Is there a gap in a chain of 3 species with biased exchange?

Each site of an infinite chain has the states |0⟩, |1⟩, |2⟩, and H = Σhᵢ, where hᵢ acts on 2 consecutive sites as P₁ + 2P₂ + P₃, with orthogonal projectors on
P₁: |01⟩ − 4|10⟩
P₂: |02⟩ − 2|20⟩
P₃: |12⟩ − 4|21⟩
Bound Δ, the infimum of the positive spectrum over all finite defects and domain walls between zero-energy states.

All bounds are rounded outwards (lower ones down, upper ones up). The percentage after “at least” comes from the printed bounds, and is rounded down.

The moves conserve the counts N(1) and N(2). Up to period 3, the repeating patterns on which no term acts are 0, 1 and 2.

Upper bounds. H maps a finite defect in such patterns only to other shapes and positions of it, and any positive level among these is at least Δ (z is the Bloch phase per step, tried at ±1). A search of hundreds of defects for low levels gave these examples:
- …000 1 000… only hops, in steps of 1. On it 17H = 17 − 4z − 4z⁻¹. At z = 1 this is 9/17.
- …000 2 000… only hops, in steps of 1. On it 5H = 10 − 4z − 4z⁻¹. At z = 1 this is 2/5.

On 3 sites, h₁+h₂ splits the strings on which it acts into connected classes:
001 010 100 (and 3 more with this spectrum): [[1,−4,0], [−4,17,−4], [0,−4,16]]/17, eigenvalues 0, 13/17, 21/17
002 020 200 (and 1 more with this spectrum): [[2,−4,0], [−4,10,−4], [0,−4,8]]/5, eigenvalues 0, 6/5, 14/5
012 021 102 120 201 210: [[10,−20,−20,0,0,0], [−20,114,0,0,−68,0], [−20,0,114,−68,0,0], [0,0,−68,141,0,−20], [0,−68,0,0,141,−20], [0,0,0,−20,−20,160]]/85, characteristic polynomial x(289x² − 867x + 458)(289x³ − 1445x² + 2192x − 948), eigenvalues 0, (51 − √769)/34, 0.740, 1.81, (51 + √769)/34, …

Lower bounds. Let εₘ be the least nonzero level of m consecutive terms with open ends. Terms more than 1 apart commute, so their products are ≥ 0, and ‖h‖ ≤ 2. Squaring the block and adding its translates, as Knabe did, then gives Δ ≥ (mεₘ − 2)/(m − 1). Gosset and Mozgunov's weights j(m + 1 − j) on the terms give (28/27)(ε₆ − 3/14) at m = 6. A semidefinite program also finds a γ for which H² − γH splits into positive m-term pieces and positive distant products, so Δ ≥ γ.
m | largest matrix | εₘ ≥ | in the class of | Knabe | Gosset–Mozgunov | unknowns in the program | γ | seconds
2 | 6 | 0.6843 | 012 | none | none | 3 | 0.399999 | 0.03
3 | 12 | 0.5813 | 0012 | none | none | – | not run | <0.01
4 | 30 | 0.5130 | 00122 | 0.0173 | 0.134 | – | not run | 0.02
5 | 90 | 0.4839 | 000122 | 0.104 | 0.216 | – | not run | 0.05
6 | 210 | 0.4648 | 0000122 | 0.157 | 0.259 | – | not run | 0.2

A short certificate, checked exactly, is M = {h₁,h₂} + ΣᵢΣ_P aᵢ(P) g(P) Pᵢ ≥ 0, where h = Σg(P) P:
projector | g | a₁, a₂ | g − Σa
P₁ | 1 | 9/19, 12/95 | 2/5
P₂ | 2 | 4/5, 4/5 | 2/5
P₃ | 1 | 1/8, 19/40 | 2/5
The anticommutators have total weight 1 at distance 1, as in H², and farther terms commute and have products ≥ 0. So the translates of M add up to at most H² − (2/5)H, and Δ ≥ 2/5. On each class of connected states on which a term acts, M is
001 010 100 (and 1 more with this spectrum): eigenvalues 0, 0.00599, 0.705
002 020 200 (and 1 more with this spectrum): [[8,−24,16], [−24,72,−48], [16,−48,32]]/25, eigenvalues 0 (×2), 112/25
012 021 102 120 201 210: eigenvalues 0, 0.00160, 0.00218, 1.67, 2.88, …
112 121 211 (and 1 more with this spectrum): [[323,−1452,640], [−1452,6533,−2900], [640,−2900,1360]]/11560, eigenvalues 0, 0.00537, 0.705

The certificate meets the last defect's level, so Δ = 2/5 exactly. The level ε₆ exceeds Δ by at least 16%.